Exact dimer ground states of a spin-(3/2, 3/2, ½, ½) chain with two dimers per cell

Each cell n ∈ ℤ has spins aₙ, bₙ, cₙ and dₙ of lengths 3/2, 3/2, ½ and ½ (ħ = 1), in that order. With Tₙ = aₙ + bₙ and Uₙ = cₙ + dₙ,

H = D + λV, D = Σₙ [0.5 Tₙ² + 0.5 Uₙ²], V = Σₙ [aₙ₊₁·Tₙ + aₙ·Uₙ + 2 bₙ·Uₙ].

Singlets on these dimers have energy 0. Bracket the range −λ₋ ≤ λ ≤ λ₊ in which no state is lower.

Bounds are rounded outwards (lower ones down, upper ones up), but values after ≈ are rounded to the nearest. Percentages come from the printed bounds.

If C is a spin, or a sum of spins, outside a dimer of total spin T, and has length at most ℓ, then −r T²/2 ≤ C·T ≤ ℓ T²/2, with r = 1 for ℓ = ½ and ℓ + 1 otherwise, the triplet being the worst case. H ≥ 0 as long as each dimer's term in D pays for its terms in λV.

For λ > 0, the terms of V, grouped by dimer, obey aₙ₊₁·Tₙ ≥ −(5/2) Tₙ²/2 and (aₙ + bₙ)·Uₙ + bₙ·Uₙ ≥ −(4 + 5/2) Uₙ²/2, so λ₊ ≥ 2/13. H is also the sum of the translates of

0.5 T₁² + 0.5 U₁² + λ[a₂·T₁ + a₁·U₁ + 2 b₁·U₁],

which on a₁…a₂ first turns negative at |λ| = 0.4000 for total spin ½, 0.4087 for 3/2, 0.6441 for 5/2 and 1.8849 for 7/2 (and no sooner for any other), so λ₊ ≥ 0.4.

Any state with ⟨λV⟩ < 0 wins once |λ| > ⟨D⟩/|⟨V⟩|. Trial states that gained little or nothing are left out. As a product state that repeats every two cells, couple b₁ with c₁ + d₁ (spin 1) to total spin ½, pointing down, so that, for example, ⟨b₁·c₁⟩ = −5/4, ⟨bᶻ₁⟩ = −5/6 and ⟨cᶻ₁⟩ = 1/6; likewise b₂ with c₂ + d₂, pointing up; point a₁ up and a₂ down. Per cell this has ⟨D⟩ = 7/2 and ⟨V⟩ = −11/2, so λ₊ ≤ 7/11 ≈ 0.6364. The best state of a finite run, with singlets elsewhere, gives λ₊ ≤ 0.5878 on a₁…d₁ (total spin 1), 0.4914 on a₁…b₂ (1) and 0.4805 on a₁…d₂ (0). Matrix-product states of bond dimension χ give λ₊ ≤ 2.5899/5.7697 ≤ 0.4489 (χ = 8), 2.3843/5.3832 ≤ 0.443 (χ = 16) and 2.3974/5.4301 ≤ 0.4416 (χ = 32). Sharing each term among its copies in a cluster, equally or optimally, gives these lower bounds on λ₊:

best cluster tried of each length | equal shares | optimized | short of 0.4416 by | time
a₁…a₂ | 0.3999 | 0.4 | 9.4% | 0.03 s
a₁…b₂ | 0.329 | 0.407 | 7.8% | 0.08 s
a₁…c₂ | 0.329 | 0.407 | 7.8% | 0.1 s
a₁…d₂ | 0.368 | 0.408 | 7.6% | 0.8 s
d₁…d₃ | 0.368 | 0.408 | 7.6% | 4 s

So 0.408 ≤ λ₊ ≤ 0.4416. The lower bound comes from the row a₁…d₂, and the upper from the state with χ = 32, by separate certificates that are not printed.

For λ < 0, the terms of −V, grouped by dimer, obey −aₙ₊₁·Tₙ ≥ −(3/2) Tₙ²/2 and −(aₙ + bₙ)·Uₙ − bₙ·Uₙ ≥ −(3 + 3/2) Uₙ²/2, so λ₋ ≥ 2/9. H is also the sum of the translates of

0.5 T₁² + 0.5 U₁² + λ[a₂·T₁ + a₁·U₁ + 2 b₁·U₁],

which on a₁…a₂ first turns negative at |λ| = 0.6667 for total spin 5/2, 0.5979 for 7/2, 0.6528 for 9/2 and 0.7778 for 11/2 (and no sooner for any other), so λ₋ ≥ 0.597.

As a product state that repeats every cell, point a₁, b₁, c₁, d₁ up. Per cell this has ⟨D⟩ = 7 and ⟨V⟩ = 9, so λ₋ ≤ 7/9 ≈ 0.7778. Finite runs give λ₋ ≤ 0.7295 on a₁…b₂ (total spin 2). Matrix-product states give λ₋ ≤ 4.5887/6.5710 ≤ 0.6984 (χ = 4), 3.2059/4.8627 ≤ 0.6593 (χ = 8) and 2.7318/4.1838 ≤ 0.653 (χ = 16). Clusters give these lower bounds on λ₋:

best cluster tried of each length | equal shares | optimized | short of 0.653 by | time
a₁…a₂ | 0.597 | 0.597 | 8.6% | 0.03 s
d₁…a₃ | 0.597 | 0.597 | 8.6% | 0.04 s
a₁…c₂ | 0.463 | 0.597 | 8.6% | 0.2 s
a₁…d₂ | 0.480 | 0.6109 | 6.4% | 0.9 s
d₁…d₃ | 0.480 | 0.6109 | 6.4% | 5 s

So 0.6109 ≤ λ₋ ≤ 0.653. The lower bound comes from the row a₁…d₂, and the upper from the state with χ = 16, by separate certificates that are not printed.